11 repelling beads joined by 14 springs

Classical beads a to k move in three dimensions. Each of the springs ab, ah, ak, bc, bi, cd, de, dj, ef, ek, fg, fj, gh, hi has the energy r²/2, and each of the 55 pairs of beads adds 1/r, r being their distance. Springs can cross. Enclose the lowest energy E₀.

Bounds are rounded outwards (lower ones down, upper ones up), the best c down, and energies in other dimensions up. Gaps come from the printed bounds.

For any w > 0, 1/r ≥ m(w) − wr²/2 with m = (3/2)w^(1/3), and equality at w = 1/r³. Giving each pair a weight w leaves Σ m(w) plus a quadratic form in the positions, with the matrix Ω = L − L(w), where L is the springs' graph Laplacian and L(w) that of the weights. So Ω ⪰ 0 proves E₀ ≥ Σ m(w).

Equal weights. The degrees are 3, 3, 2, 3, 3, 3, 2, 3, 2, 2, 2, and det(λ − L) = λ(λ − 1)(λ − 2)(λ − 3)(λ − 4)(λ³ − 8λ² + 17λ − 8)(λ³ − 10λ² + 29λ − 22). Its lowest nonzero root, 0.6571, must cover the eigenvalue 11w of L(w), so w = 0.05973 (rounded down) and E₀ ≥ 32.24.

Paths. There are 14, 19, 16, 6 pairs at graph distances D = 1, 2, 3, 4. Try w = c/D³. By Cauchy–Schwarz a pair's r² is at most D times the sum of r² along a shortest path, so it loads each spring there by c/D², shared equally among such paths. The loads, divided by c, are
bc cd fg gh: 1 + 3/4 + (9/2)/9 + (23/10)/16 = 2.3938
ak ek: 1 + 3/4 + 4/9 + (7/5)/16 = 2.2819
ab ah de ef: 1 + 3/4 + 3/9 + (27/20)/16 = 2.1677
bi dj fj hi: 1 + 2/4 + (5/2)/9 + (33/20)/16 = 1.8809
Loads up to 1 keep Ω ⪰ 0, so c ≈ 0.418. The unrounded c gives m ≈ 1.1213, 0.5607, 0.3738, 0.2803 and E₀ ≥ 34.01. Testing Ω directly allows c = 0.5361, for 36.96.

Free weights. E is convex in the Gram matrix of the beads, so its minimum in 10 dimensions is easy to find, and its unrounded distances give the best w, here rounded down.
pairs | D | r | w | m
ab ah de ef | 1 | 1.336 | 0.419 | 1.1224
ak ek | 1 | 1.368 | 0.39 | 1.0959
bc cd fg gh | 1 | 1.465 | 0.318 | 1.0238
bi dj fj hi | 1 | 1.282 | 0.474 | 1.1695
ac ag ce eg | 2 | 2.266 | 0.0859 | 0.6618
ae | 2 | 2.257 | 0.0869 | 0.6644
ai ej | 2 | 1.664 | 0.217 | 0.9014
bd fh | 2 | 2.593 | 0.0573 | 0.5783
bh df | 2 | 1.862 | 0.154 | 0.8040
bk dk fk hk | 2 | 2.344 | 0.0775 | 0.6395
ci cj gi gj | 2 | 2.600 | 0.0569 | 0.5769
ad af be eh | 3 | 2.764 | 0.0473 | 0.5425
bg cf ch dg | 3 | 2.827 | 0.0442 | 0.5304
bj di fi hj | 3 | 3.513 | 0.023 | 0.4266
ck gk | 3 | 2.508 | 0.0633 | 0.5978
ik jk | 3 | 2.980 | 0.0377 | 0.5030
aj ei | 4 | 3.476 | 0.0238 | 0.4315
bf dh | 4 | 3.192 | 0.0307 | 0.4697
cg | 4 | 3.139 | 0.0323 | 0.4777
ij | 4 | 4.127 | 0.0142 | 0.3632
Ω has the diagonal 1.178, 1.355, 0.894, 1.355, 1.178, 1.355, 0.894, 1.355, 0.6, 0.6, 0.708, and exact elimination finds only the positive pivots 1.18, 1.07, 0.505, 0.543, 0.800, 1.01, 0.352, 0.02, 0.001, 0.0008. So E₀ ≥ 39.042. Weights of 14 digits (0.02 s) give 39.058745, and with the best of 150 descents in 3D,
39.058745 ≤ E₀ ≤ 39.058746.

Relative to the upper bound, the gap is 17% with equal weights, 13% with paths, 5.4% with the best c and under 0.0001% with free weights. The relaxed optimum spans 3 dimensions (numerically), with Σx² = 17.8, 8.39, 4.76 along its principal axes. The best energies found in 1D (54.5863) and in 2D (40.0411) obey the same bound.